An expectation value from energy bounds for a linear-plus-cubic potential on the line

(a) A particle on the line has H = −d²/dx² + V with V = |x|³ + |x|/4 (ħ²/2m = 1). E₀ is its lowest energy. Enclose ⟨x²⟩₀, the average in the eigenstate of energy E₀.
(b) As in (a), with V = |x|³ + |x|.
(c) As in (a), with V = |x|³ + 2|x|.

Bounds are rounded outwards (lower ones down, upper ones up). Gaps and percentages come from the rounded numbers as printed.

(a) The ground state has no node, so work among even states. By symmetry all formulas are written for x > 0.

If H + λO ≥ e, then E₀ + λ⟨O⟩₀ ≥ e. With an upper bound on E₀, each sign of λ bounds ⟨O⟩₀ from one side. Here O = x². The state ψ = e^(−a²x²/2) has ⟨xⁿ⁺²⟩/⟨xⁿ⟩ = (n + 1)/(2a²) and ⟨x⟩ = 1/(√π·a), and kinetic energy a²/2. So ⟨H⟩ = a²/2 + 1/(√π·a³) + 1/(4√π·a), which has a minimum near a = 1.13, and a = 9/8 gives E₀ ≤ 81/128 + 512/(729√π) + 2/(9√π) < 1.1545. That decimal is used below.

For real W(x), integrating ‖ψ′ + Wψ‖² by parts gives H = A†A + U, with A = d/dx + W and U = V + W′ − W² (W(0) = 0 leaves no boundary term). As A†A ≥ 0, H ≥ inf U, and a number lies under U if the difference can be written with no negative term.

With λ = 2, V becomes x³ + 2x² + x/4. For W = 7x/4,
  W′ = 7/4 and W² = 49x²/16
  U = x³ − 17x²/16 + x/4 + 7/4
  U − 69/40 = x³ − 17x²/16 + x/4 + 1/40 = x(x − 3/5)² + (11/80)(x − 2/5)² + 3/1000 ≥ 0
so H + 2O ≥ 69/40 = 1.725. Hence ⟨O⟩₀ ≥ (69/40 − 1.1545)/2 = 1141/4000 > 0.285.

With λ = −2/3, V becomes x³ − 2x²/3 + x/4. For W = 3x/4,
  W′ = 3/4 and W² = 9x²/16
  U = x³ − 59x²/48 + x/4 + 3/4
  U − 33/50 = x³ − 59x²/48 + x/4 + 9/100 = x(x − 7/10)² + (4/25)(x − 3/4)² + 13x²/1200 ≥ 0
so H − (2/3)O ≥ 33/50 = 0.66. Hence ⟨O⟩₀ ≤ (33/50 − 1.1545)/(−2/3) = 2967/4000 < 0.742.

So 0.285 ≤ ⟨x²⟩₀ ≤ 0.742, a gap of 86% of the observable's standard deviation (0.533). Numerically (uncertified) ⟨x²⟩₀ ≈ 0.3927. On the same scale the lower bound misses it by 20%, and the upper by 66%.

(b) The state ψ = e^(−a²x²/2) has ⟨xⁿ⁺²⟩/⟨xⁿ⟩ = (n + 1)/(2a²) and ⟨x⟩ = 1/(√π·a), and kinetic energy a²/2. So ⟨H⟩ = a²/2 + 1/(√π·a³) + 1/(√π·a), which has a minimum near a = 1.20, and a = 6/5 gives E₀ ≤ 18/25 + 125/(216√π) + 5/(6√π) < 1.5167. That decimal is used below.

With λ = 3, V becomes x³ + 3x² + x. For W = 67x/30,
  W′ = 67/30 and W² = 4489x²/900
  U = x³ − 1789x²/900 + x + 67/30
  U − 67/30 = x³ − 1789x²/900 + x = x(x − 1)² + 11x²/900 ≥ 0
so H + 3O ≥ 67/30 > 2.233. Hence ⟨O⟩₀ ≥ (67/30 − 1.5167)/3 = 21499/90000 > 0.238.

With λ = −1, V becomes x³ − x² + x. For W = x,
  W′ = 1 and W² = x²
  U = x³ − 2x² + x + 1
  U − 1 = x³ − 2x² + x = x(x − 1)² ≥ 0
so H − O ≥ 1. Hence ⟨O⟩₀ ≤ (1 − 1.5167)/(−1) = 5167/10000 < 0.517.

So 0.238 ≤ ⟨x²⟩₀ ≤ 0.517, a gap of 58% of the observable's standard deviation (0.482). Numerically (uncertified) ⟨x²⟩₀ ≈ 0.3472. On the same scale the lower bound misses it by 23%, and the upper by 35%.

(c) The state ψ = e^(−a²x²/2) has ⟨xⁿ⁺²⟩/⟨xⁿ⟩ = (n + 1)/(2a²) and ⟨x⟩ = 1/(√π·a), and kinetic energy a²/2. So ⟨H⟩ = a²/2 + 1/(√π·a³) + 2/(√π·a), which has a minimum near a = 1.29, and a = 13/10 gives E₀ ≤ 169/200 + 1000/(2197√π) + 20/(13√π) < 1.9698. That decimal is used below.

With λ = 4, V becomes x³ + 4x² + 2x. For W = 13x/5,
  W′ = 13/5 and W² = 169x²/25
  U = x³ − 69x²/25 + 2x + 13/5
  U − 13/5 = x³ − 69x²/25 + 2x = x(x − 69/50)² + 239x/2500 ≥ 0
so H + 4O ≥ 13/5 = 2.6. Hence ⟨O⟩₀ ≥ (13/5 − 1.9698)/4 = 3151/20000 > 0.157.

With λ = −2, V becomes x³ − 2x² + 2x. For W = 7x/8,
  W′ = 7/8 and W² = 49x²/64
  U = x³ − 177x²/64 + 2x + 7/8
  U − 7/8 = x³ − 177x²/64 + 2x = x(x − 177/128)² + 1439x/16384 ≥ 0
so H − 2O ≥ 7/8 = 0.875. Hence ⟨O⟩₀ ≤ (7/8 − 1.9698)/(−2) = 2737/5000 < 0.548.

So 0.157 ≤ ⟨x²⟩₀ ≤ 0.548, a gap of 92% of the observable's standard deviation (0.427). Numerically (uncertified) ⟨x²⟩₀ ≈ 0.3006. On the same scale the lower bound misses it by 34%, and the upper by 58%.